A moment bootstrap for the extended Hubbard model on the square lattice with flux π at n = 1

Spin-½ electrons move on an infinite two-dimensional lattice with sites A and B in each cell. Each cell's bonds, with the far end's cell offset in brackets, are of two types:
  α: A–B, B–A(1,0), with t = 1
  β: A–A(0,1), with t = 1; B–B(0,1), with t = −1
Each site has four bonds.

  H = Σ_bonds [−t T_ij + V q_i q_j] + Σ_sites (U/2) q_i²,

with T_ij = Σ_σ (c†_iσ c_jσ + h.c.) and q_i = n_i − 1. Here V = 1.5 and U = 10. There is n = 1 electron per site, and e is the ground-state energy per site. Which families of operators raise the lower bound on e most?

Bounds on e are rounded outwards (lower ones down, upper ones up). Gaps and percentages come from the rounded bounds.

For any operators O_a, the matrix ⟨O_a† O_b⟩ is positive semidefinite. The expectation values (moments) of a ground state averaged over the symmetries of H, particle–hole included, obey this. So the least energy of all symmetric moments that do, and that have the given density, is a lower bound, which a sum of squares certifies. Symmetries may change signs of c, so within a type a hopping on a bond of opposite t counts with a minus sign. Sites are named by position, so B10 is site B of cell (1,0). The equation of motion
  [c↑(A11), H] = −[c↑(B01) + c↑(A10) + c↑(B11) + c↑(A12)] + 10(n↓(A11) − ½) c↑(A11) + 1.5 [q(B01) + q(A10) + q(B11) + q(A12)] c↑(A11)
suggests which O to try.

Positive density matrices on single bonds, kept throughout, give e ≥ −3.1232. At that optimum the amplitudes g = ⟨c†_i↑ c_j↑⟩ around a site have Σg² = 4 × 0.485² ≈ 0.941, above Pauli's limit ⟨n↑⟩(1 − ⟨n↑⟩) = 0.500 × 0.500 ≈ 0.250. Operators are taken from windows: those of radius 0 to 2, counted in bonds, around the sites A00 B00 A01 B01 A02 hold 5, 14 and 27 sites. Taking as O every c_i and c†_i in the largest window gives −1.8097. That optimum has Σg² = 4 × 0.242² ≈ 0.234. The site is empty, spin up, spin down or doubly occupied with probabilities 0.031, 0.469, 0.469 and 0.031, for which Cauchy–Schwarz allows 0.469(√0.031 + √0.031)² ≈ 0.058, so no state has these moments. Adding b_iσ = (2n_i,−σ − 1)c_iσ gives −1.1904. With windows of radius 0, 1 and 2 this bound is −1.6458, −1.2153 and −1.1904.

Upper bounds come from trial states. Uncorrelated sites, filled at random so as to minimize just the on-site terms, have energy 0. A Hartree–Fock state in a doubled cell (local spins up to 0.44, hardly any net spin) gives e ≤ −0.4629. Separate strips holding 7/8 of the bonds, in matrix-product states of bond dimension 120, give e ≤ −0.4858. A gap is the distance from a lower bound to −0.4858, relative to the energy 0.4858 gained over the uncorrelated sites.

Each round now tries every remaining family and keeps the best. One-site operators fill the window of radius 2, and the others that of radius 1, which has 19 bonds. Here a pair i, j is a bond; a triple i, j, k is any three connected sites; S is the spin. Adjoints and all spin components are included. The 4-site ρ is the density matrix of the sites A00 B00 A01 B01. A ground state also has ⟨[H, O]⟩ = 0, which is tried for number-conserving O of low degree whose equation needs no new moments. Trials above a size limit were skipped. Each entry is the rise of the rounded lower bound, in percent of the distance 0.7046 from −1.1904 to the upper bound, and 0 stands for anything under 0.05.
family | new moments at first | round 1 | round 2 | round 3 | round 4 | round 5 | round 6
{n_i, n_i², S_i, c†_i c_j} | 241 | 37.9 | 0 | 2.5 | 1.8 | kept | kept
{c_i c_i, c_i c_j} | 91 | 0 | 0 | 0 | 0 | 0 | 0
q_i c_j | 121 | 63.0 | kept | kept | kept | kept | kept
S_i c_j | 166 | 39.8 | 8.2 | kept | kept | kept | kept
c†_i c_j c_j | 120 | 3.4 | 5.1 | 3.5 | kept | kept | kept
S_i S_j | 87 | 0 | 0 | 0 | 0 | 0 | 0
q_i q_j | 33 | 0 | 0 | 0 | 0 | 0 | 0
q_i b_j | 121 | 39.2 | 3.3 | 3.1 | 1.2 | 0.3 | kept
q_i q_j c_k | 936 | 0 | 0.1 | not tried | not tried | not tried | not tried
4-site ρ | 160 | 18.7 | 0 | 0.9 | 0.5 | 0.2 | 0.2
⟨[H, O]⟩ = 0 | 0 | no equations | 0 | 0 | 0 | 0 | 0.1
Once S_i c_j is in, the gain from {n_i, n_i², S_i, c†_i c_j} grows from 0% to 2.5%. Most of what {n_i, n_i², S_i, c†_i c_j} offered in round 1 is also supplied by q_i c_j. Most of what q_i b_j offered in round 1 is also supplied by q_i c_j.

In the ladder each row adds to those above it. The last columns are some uncertified means at one optimum. Sums and limits use their unrounded values.
added | moments | largest matrix | seconds for this solve alone | lower bound | gap | q_i² | T_ij on α | q_i q_j on α | T_ij on β | q_i q_j on β | Σg² | its Cauchy–Schwarz limit
bonds only | 13 | 4 | <0.1 | −3.1232 | 543% | 0.379 | 1.940 | −0.379 | 1.940 | −0.379 | 0.941 | 0.235
c_i | 28 | 27 | <0.1 | −1.8097 | 273% | 0.062 | 0.967 | −0.062 | 0.967 | −0.062 | 0.234 | 0.058
b_i | 57 | 54 | <0.1 | −1.1904 | 145% | 0.262 | 0.862 | −0.262 | 0.852 | −0.262 | 0.184 | 0.193
q_i c_j | 178 | 92 | 0.1 | −0.7462 | 54% | 0.137 | 0.635 | −0.055 | 0.632 | −0.055 | 0.100 | 0.118
S_i c_j | 410 | 130 | 0.4 | −0.6881 | 42% | 0.154 | 0.641 | −0.063 | 0.632 | −0.061 | 0.101 | 0.130
c†_i c_j c_j | 663 | 168 | 1 | −0.6631 | 36% | 0.150 | 0.629 | −0.057 | 0.615 | −0.055 | 0.097 | 0.128
{n_i, n_i², S_i, c†_i c_j} | 889 | 168 | 2 | −0.6504 | 34% | 0.143 | 0.624 | −0.045 | 0.610 | −0.044 | 0.095 | 0.123
q_i b_j | 1203 | 206 | 3 | −0.6482 | 33% | 0.143 | 0.623 | −0.044 | 0.609 | −0.043 | 0.095 | 0.122
4-site ρ | 1311 | 206 | 4 | −0.6468 | 33% | 0.143 | 0.624 | −0.044 | 0.609 | −0.043 | 0.095 | 0.123
A spin with four neighbours has Σ_j S_i·S_j ≥ −1.5. In the row 'q_i c_j', a site holds a spin with probability 0.863, which allows −1.295, yet the sum is −1.598. The later rows respect this to 0.01.

From the bound −0.6468 after round 6, leaving out c_i costs 0.1500; b_i costs 0.0884; q_i c_j costs 0.0384; S_i c_j costs 0.0365; c†_i c_j c_j costs 0.0102; {n_i, n_i², S_i, c†_i c_j} costs 0.0062; q_i b_j costs 0.0024; 4-site ρ costs 0.0014.

The gap 0.1610 of the best bound splits among the terms of H by the difference of their uncertified means (each T as on the first bond of its type):
term | coefficient per site | mean in the bound | in the best trial state | part of the gap
q_i² | 5 | 0.143 | 0.109 | −0.170
T_ij on α bonds | −1 | 0.624 | 0.501 | 0.123
q_i q_j on α bonds | 1.5 | −0.044 | −0.026 | 0.027
T_ij on β bonds | −1 | 0.609 | 0.454 | 0.155
q_i q_j on β bonds | 1.5 | −0.043 | −0.026 | 0.026

Result: −0.6468 ≤ e ≤ −0.4858, a gap of 33%. The best mean-field energy found, −0.4629, is too high by 0.0229 to 0.1839.